Ground-space overlaps and the gap of a qutrit chain with a matrix-product ground state

On an infinite chain with the states |0⟩, |1⟩, |2⟩, Ω has amplitudes ⋯A(s₁)A(s₂)⋯, where
A(0) = [[2,0,0], [0,−1,0], [0,0,1]]
A(1) = [[0,0,0], [2,0,0], [0,2,0]]
A(2) = [[0,2,0], [0,0,−1], [0,0,0]]
In H = Σhᵢ, each h projects 3 adjacent sites on the kernel of their density matrix in Ω. Bound the bulk gap Δ.

All bounds are rounded outwards (lower ones down, upper ones up). Percentages come from the printed bounds.

The entries of A(s₁)A(s₂)A(s₃) give the 3-site states that occur in Ω:
(1,1): 8|000⟩ + 8|021⟩ − 4|201⟩ + 8|210⟩
(1,2): 8|002⟩ − 4|020⟩ + 2|200⟩ + 8|212⟩ − 4|221⟩
(1,3): −4|022⟩ + 2|202⟩ − 2|220⟩
(2,1): 2|001⟩ − 4|010⟩ + 8|100⟩ + 8|121⟩ − 4|211⟩
(2,2): −|000⟩ − 4|012⟩ + 2|021⟩ + 8|102⟩ − 4|120⟩ − 2|201⟩ + 2|210⟩
(2,3): −|002⟩ + |020⟩ − 4|122⟩ − |200⟩ + 2|212⟩
(3,1): 4|011⟩ − 4|101⟩ + 8|110⟩
(3,2): 2|001⟩ − 2|010⟩ + 2|100⟩ + 8|112⟩ − 4|121⟩
(3,3): |000⟩ − 2|012⟩ + 2|102⟩ − 2|120⟩
They span 9 of 27 dimensions. Products of length 2 span all 3×3 matrices and 3 sites have exactly 9 zero-energy states. So on any longer stretch those differ only by their end indices, and Ω is the infinite chain's only one.

Lower bounds. Let εₘ be the least nonzero level of m consecutive terms with open ends. Terms more than 2 apart commute, so their products are ≥ 0, and ‖h‖ ≤ 1. Squaring the block and adding its translates, as Knabe did, then gives Δ ≥ (mεₘ − 2²)/(m − 2), which no length below makes positive. A semidefinite program also finds a γ for which H² − γH splits into positive m-term pieces and positive distant products, so Δ ≥ γ.
m | largest matrix | εₘ ≥ | unknowns in the program | γ | seconds
3 | 51 | 0.3278 | 458 | 0.213 | 0.3
4 | 141 | 0.4128 | 4210 | 0.569 | 17
5 | 393 | 0.4767 | – | not run | 0.4

The transfer map E(X) = ΣA(s)XA(s)ᵀ is [[4,4,0], [4,1,1], [0,4,1]] on X₁₁,X₂₂,X₃₃, [[−2,−2], [4,−1]] on X₁₂,X₂₃ (likewise transposed) and 2 on X₁₃ (likewise transposed). From (x − 2)²(x − 7)(x² + 3x + 10)²(x² + x − 4) = 0 its top eigenvalue is λ = 7, with left eigenvector L = diag(8, 6, 1) and right R = diag(4, 3, 2). The next in modulus is 3.16e^(±0.66πi), so the correlation length is 1.26.

Inner products of n-site ground states are entries of Eⁿ, here block by block:
E²: [[32,20,4], [20,21,2], [16,8,5]]; [[−4,6], [−12,−7]]; 4
E³: [[208,164,24], [164,109,23], [96,92,13]]; [[32,2], [−4,31]]; 8
They fix δ = ‖G_XY G_YZ − G_XYZ‖, where G projects on the zero-energy states of adjacent stretches X, Y, Z. Following Fannes, Nachtergaele and Werner, cover the chain by blocks XY of m terms, s = |X| = |Z| sites apart. Each is at least εₘ(1 − G), and those projectors add up to an operator with gap at least 1 − 2δ. Averaging over the s placements gives Δ ≥ (s/m)εₘ(1 − 2δ):
3+2+3 sites: δ ≤ 0.339, Δ ≥ (3/3)·0.3278·0.322 ≥ 0.105
3+3+3 sites: δ ≤ 0.11, Δ ≥ (3/4)·0.4128·0.78 ≥ 0.241
4+3+4 sites: δ ≤ 0.101, Δ ≥ (4/5)·0.4767·0.798 ≥ 0.304
Nachtergaele's martingale method instead sorts an excitation by the leftmost site Z at which it leaves the ground space. If YZ has n sites and m terms, X is infinite and δ√n < 1, then Δ ≥ εₘ(1 − δ√n)²/m:
∞+4+1 sites: δ ≤ 0.0937, δ√5 ≤ 0.21, Δ ≥ 0.3278·0.79²/3 ≥ 0.0681
∞+5+1 sites: δ ≤ 0.042, δ√6 ≤ 0.103, Δ ≥ 0.4128·0.897²/4 ≥ 0.0830
∞+6+1 sites: δ ≤ 0.0181, δ√7 ≤ 0.048, Δ ≥ 0.4767·0.952²/5 ≥ 0.0864

One site has density matrix [[37,0,0], [0,27,0], [0,0,27]]/91. A single mode Σₓe^(ikx)(Oₓ − ⟨O⟩)Ω is orthogonal to Ω, so Δ is at most its energy f/S, where f and S are the Fourier sums over all x of ⟨O₀†HOₓ⟩ and of the connected Cₓ = ⟨O₀†Oₓ⟩. Cₓ and S come from unrounded values. Leaving out each O that repeats a bound:
O | ⟨O⟩ | C₀, C₁, C₂ | f | k | S | Δ ≤
|0⟩⟨0| | 37/91 | 0.241, 360/8281, −0.00497 | 0.497 + 0.0420 cos k − 0.0942 cos 2k | 0 | 0.326 | 1.37
|0⟩⟨1| | 0 | 27/91, −51/637, 95/4459 | 0.576 − 0.189 cos k + 0.0778 cos 2k | 2π/3 | 0.378 | 1.68
|1⟩⟨0| | 0 | 37/91, −51/637, 95/4459 | 0.664 + 0.0332 cos k + 0.0667 cos 2k | π | 0.580 | 1.21
|1⟩⟨2| | 0 | 27/91, −36/637, −72/4459 | 0.554 − 0.350 cos k − 0.0550 cos 2k | 0 | 9/65 | 1.08
Optimizing a plane wave of one tensor that replaces the A's on 1, 2, 3, 4 sites (18, 54, 162, 486 parameters, 2 s) gives Δ ≤ 0.652, 0.645, 0.630, 0.628 at k = 2π/3.

So 0.569 ≤ Δ ≤ 0.628, a width of 9.4% of the upper bound. Overlapping blocks reach 48% of the upper bound, and the martingale method 14%.